A Delsarte–Yudin test of an eigenspace embedding of the Taylor graph of Conway's group Co3 as a ground state of exp(−4r²) on S²²

N = 552 classical particles lie on the unit sphere in ℝ²³, and r is the chord between two. The energy E sums exp(−4r²) over all 152076 pairs, and E₀ is its minimum. The candidate is the vertices of the Taylor graph of Conway's group Co3, which is distance-regular with intersection array {275, 112, 1; 1, 112, 275}, projected on the eigenspace 55 of its adjacency matrix and normalized.

Bounds are rounded outwards (lower ones down, upper ones up).

A vertex has 275, 275, 1 others at graph distances 1, 2, 3. The eigenvalue equation for the inner products t_i at distance i reads 275t₁ = 55, 1 + 162t₁ + 112t₂ = 55t₁, 112t₁ + 162t₂ + t₃ = 55t₂, so they are 1/5, −1/5, −1. Their squares sum to 24 over all vertices, which confirms the dimension 552/24 = 23.

With t = x·y = 1 − r²/2, a pair has f(t) = exp(8t − 8). The zonal polynomials of S²² are P₁ = t, P₂ = (23t² − 1)/22, P₃ = (25t³ − 3t)/22, P₄ = (225t⁴ − 50t² + 1)/176, P₅ = (261t⁵ − 90t³ + 5t)/176, P₆ = (8091t⁶ − 3915t⁴ + 405t² − 5)/4576, … Decimals are calculated from unrounded values, and then rounded.
t | partners n | f | P₂ | P₃ | P₄ | P₅
−1 | 1 | 1.125352×10⁻⁷ | 1 | −1 | 1 | −1
−1/5 | 275 | 6.772874×10⁻⁵ | −1/275 | 1/55 | −1/275 | −71/34375
1/5 | 275 | 0.001661557 | −1/275 | −1/55 | −1/275 | 71/34375
So E/N = ½ Σ n f = 0.237777. The candidate's structure factors S_k = 1 + Σ n P_k are S₁ = 0, S₂ = 0, S₃ = 0, S₄ = 0, S₅ = 0, S₆ = 21576/8125, so it's a 5-design. Any configuration's S_k are sums of squares, and for h = Σ c_k P_k,
2E/N = 552c₀ − h(1) + Σ n (f − h) + Σ_(k≥1) c_k S_k.
A bound needs h ≤ f and c₁, c₂, … ≥ 0.

Equality needs h to touch f at each of the candidate's values of t, tangentially except at −1. That takes degree 4, which the design's strength covers. The divided differences of f at −1, −1/5, −1/5, 1/5, 1/5 are
order 0: 1.125352×10⁻⁷, 6.772874×10⁻⁵, 6.772874×10⁻⁵, 0.001661557, 0.001661557
order 1: 8.452025×10⁻⁵, 0.0005418299, 0.003984571, 0.01329246
order 2: 0.0005716371, 0.008606854, 0.02326972
order 3: 0.006696014, 0.03665716
order 4: 0.02496762
Newton's products expand as
t + 1 = 1 + P₁
(t + 1)(t + 1/5) = 28/115 + (6/5) P₁ + (22/23) P₂
(t + 1)(t + 1/5)² = 58/575 + (14/25) P₁ + (154/115) P₂ + (22/25) P₃
(t + 1)(t + 1/5)²(t − 1/5) = 12/2875 + (12/125) P₁ + (1892/5175) P₂ + (132/125) P₃ + (176/225) P₄
So h = 0.001003451 + 0.006917144 P₁ + 0.01864188 P₂ + 0.0322583 P₃ + 0.01953023 P₄. The slack f − h = (t + 1)(t + 1/5)²(t − 1/5)² f⁽⁵⁾(ξ)/120 is nonnegative, like every derivative of f.

Hence E₀/N ≥ (552c₀ − h(1))/2 ≈ (552 × 0.001003451 − 0.078351)/2. Both slack sums vanish exactly on the candidate, so it is a ground state, and 0.237776 ≤ E₀/N ≤ 0.237777. Newton's products have no negative coefficient on P₁, P₂, …, so the proof works for every f with nonnegative derivatives: the candidate is universally optimal in Cohn and Kumar's sense.

Lower degrees give 0.09 (degree 1, contacts at −0.002), 0.12 (degree 2, contacts at −1, 0.04) and 0.227 (degree 3, contacts at −0.226, 0.184).